Seven quantum particles joined as a network of 12 bonds: bounds from springs

Seven distinguishable particles of mass 1, except that number 7 has mass 4, move in the two-dimensional continuum at zero total momentum. They are bonded along 13, 15, 16, 17, 24, 25, 26, 34, 35, 36, 45, 56, and H = Σpᵢ²/2mᵢ + Σ_bonds v(r), with ħ = 1. Bound the ground-state energy E for v = −1/r and v = r^(3/2).

Bounds are rounded outwards (lower ones down, upper ones up), and the constants in their formulas in the safe direction. Percentages come from the printed numbers.

If the kinetic energy is at least Σap², with each p conjugate to its bond, then E is at least the sum of the lowest levels e(a) of ap² + v. The naive split divides each particle's 1/2m equally among its bonds. Any springs kr²/2 on the bonds give a split that wastes nothing: if their ground state has ⟨r²⟩ = D on a bond, then a = kD²/2 and p = Σₗ⟨rₗ·r⟩pₗ/⟨r²⟩ (optimized Hall–Post). In the tables D, a and e are rounded down in turn, and sums count each bond of a row. For k = 1 the normal modes' z = ω² solve (z² − 9z + 19)(4z⁴ − 57z³ + 265z² − 421z + 110) = 0, and are 0.322, 2.75, 3.38, 5.11, 5.62, 6.06, so Σω = ΣD ≈ 11.16.
bonds | naive a | D | a
13, 16 | 1/8 + 1/8 = 1/4 | 0.925714 | 0.428473
15 | 1/8 + 1/10 = 9/40 | 0.898384 | 0.403546
17 | 1/8 + 1/8 = 1/4 | 0.920792 | 0.423928
24 | 1/6 + 1/6 = 1/3 | 1.020171 | 0.520374
25, 45 | 1/6 + 1/10 = 4/15 | 0.931171 | 0.433539
26, 34 | 1/6 + 1/8 = 7/24 | 0.983372 | 0.483510
35, 56 | 1/8 + 1/10 = 9/40 | 0.864233 | 0.373449
36 | 1/8 + 1/8 = 1/4 | 0.911165 | 0.415110

For v = −1/r, scaling gives e(a) = −1/a. The best springs obey k ∝ 1/D^(3/2), solved by iteration (0.08 s) and rounded.
bond | naive e | e at k = 1 | tuned k | D | a | e
13 (×2) | −4.000 | −2.334 | 0.89 | 0.9761 | 0.4239 | −2.360
15 | −4.445 | −2.479 | 0.95 | 0.9351 | 0.4153 | −2.408
17 | −4.000 | −2.359 | 0.9 | 0.9702 | 0.4235 | −2.362
24 | −3.000 | −1.922 | 0.64 | 1.2142 | 0.4717 | −2.120
25 (×2) | −3.750 | −2.307 | 0.8 | 1.0481 | 0.4394 | −2.276
26 (×2) | −3.429 | −2.069 | 0.73 | 1.1149 | 0.4536 | −2.205
35 (×2) | −4.445 | −2.678 | 1 | 0.9030 | 0.4077 | −2.453
36 | −4.000 | −2.410 | 0.91 | 0.9635 | 0.4223 | −2.368
Summing over bonds gives E ≥ −46.693 (naive), −27.946 (k = 1) and −27.846 (tuned k). Parabolas α + 1.84 kr²/2 that touch v lie above it, so envelope theory gives Σα + Σω ≤ −20.881 + 10.264 × √1.84, and E ≤ −6.958. A Gaussian with variances sD has ⟨H⟩ ≤ 2.5660/s − 14.979/√s, so E ≤ −21.859 at s = 0.117. Write it as exp(−ρ²/4s). Any function of this hyperradius ρ sees at most −0.85534∇² − 48.564/ρ in 12 dimensions, the operator that reproduces those terms, so E ≤ −22.787.
Thus −27.846 ≤ E ≤ −22.787. Relative to the best upper bound, the three splits fall short by 105%, 23% and 22%, and the envelope misses by 69%. Tuning the springs closes 2% of the gap left at k = 1.

For v = r^(3/2), scaling gives e(a) ≥ 1.88446 a^(3/7). The best springs obey k ∝ 1/D^(1/4), solved by iteration (0.06 s) and rounded.
bond | naive e | e at k = 1 | tuned k | D | a | e
13 (×2) | 1.040 | 1.310508 | 0.98 | 0.933439 | 0.426941 | 1.308498
15 | 0.994 | 1.277273 | 0.99 | 0.904151 | 0.404657 | 1.278779
17 | 1.040 | 1.304532 | 0.98 | 0.929903 | 0.423712 | 1.304247
24 | 1.176 | 1.424321 | 0.96 | 1.036931 | 0.516108 | 1.419305
25 (×2) | 1.069 | 1.317126 | 0.98 | 0.941490 | 0.434337 | 1.318165
26 (×2) | 1.111 | 1.380168 | 0.97 | 0.995548 | 0.480691 | 1.376714
35 (×2) | 0.994 | 1.235541 | 1 | 0.868680 | 0.377302 | 1.240989
36 | 1.040 | 1.292833 | 0.99 | 0.917314 | 0.416525 | 1.294720
Summing over bonds gives E ≥ 12.678 (naive), 15.785645 (k = 1) and 15.785783 (tuned k). Parabolas α + 1.65 kr²/2 that touch v lie above it, so envelope theory gives Σα + Σω ≤ 2.385 + 11.054 × √1.65, and E ≤ 16.585. A Gaussian with variances sD has ⟨H⟩ ≤ 2.76340/s + 17.6870 s^(3/4), so E ≤ 15.803 at s = 0.408. Functions of its hyperradius see at most −0.921134∇² + 2.78583 ρ^(3/2) in 12 dimensions, so E ≤ 15.799.
Thus 15.785783 ≤ E ≤ 15.799. Relative to the best upper bound, the three splits fall short by 20%, 0.085% and 0.084%, and the envelope misses by 5.0%. Tuning the springs closes 1% of the gap left at k = 1.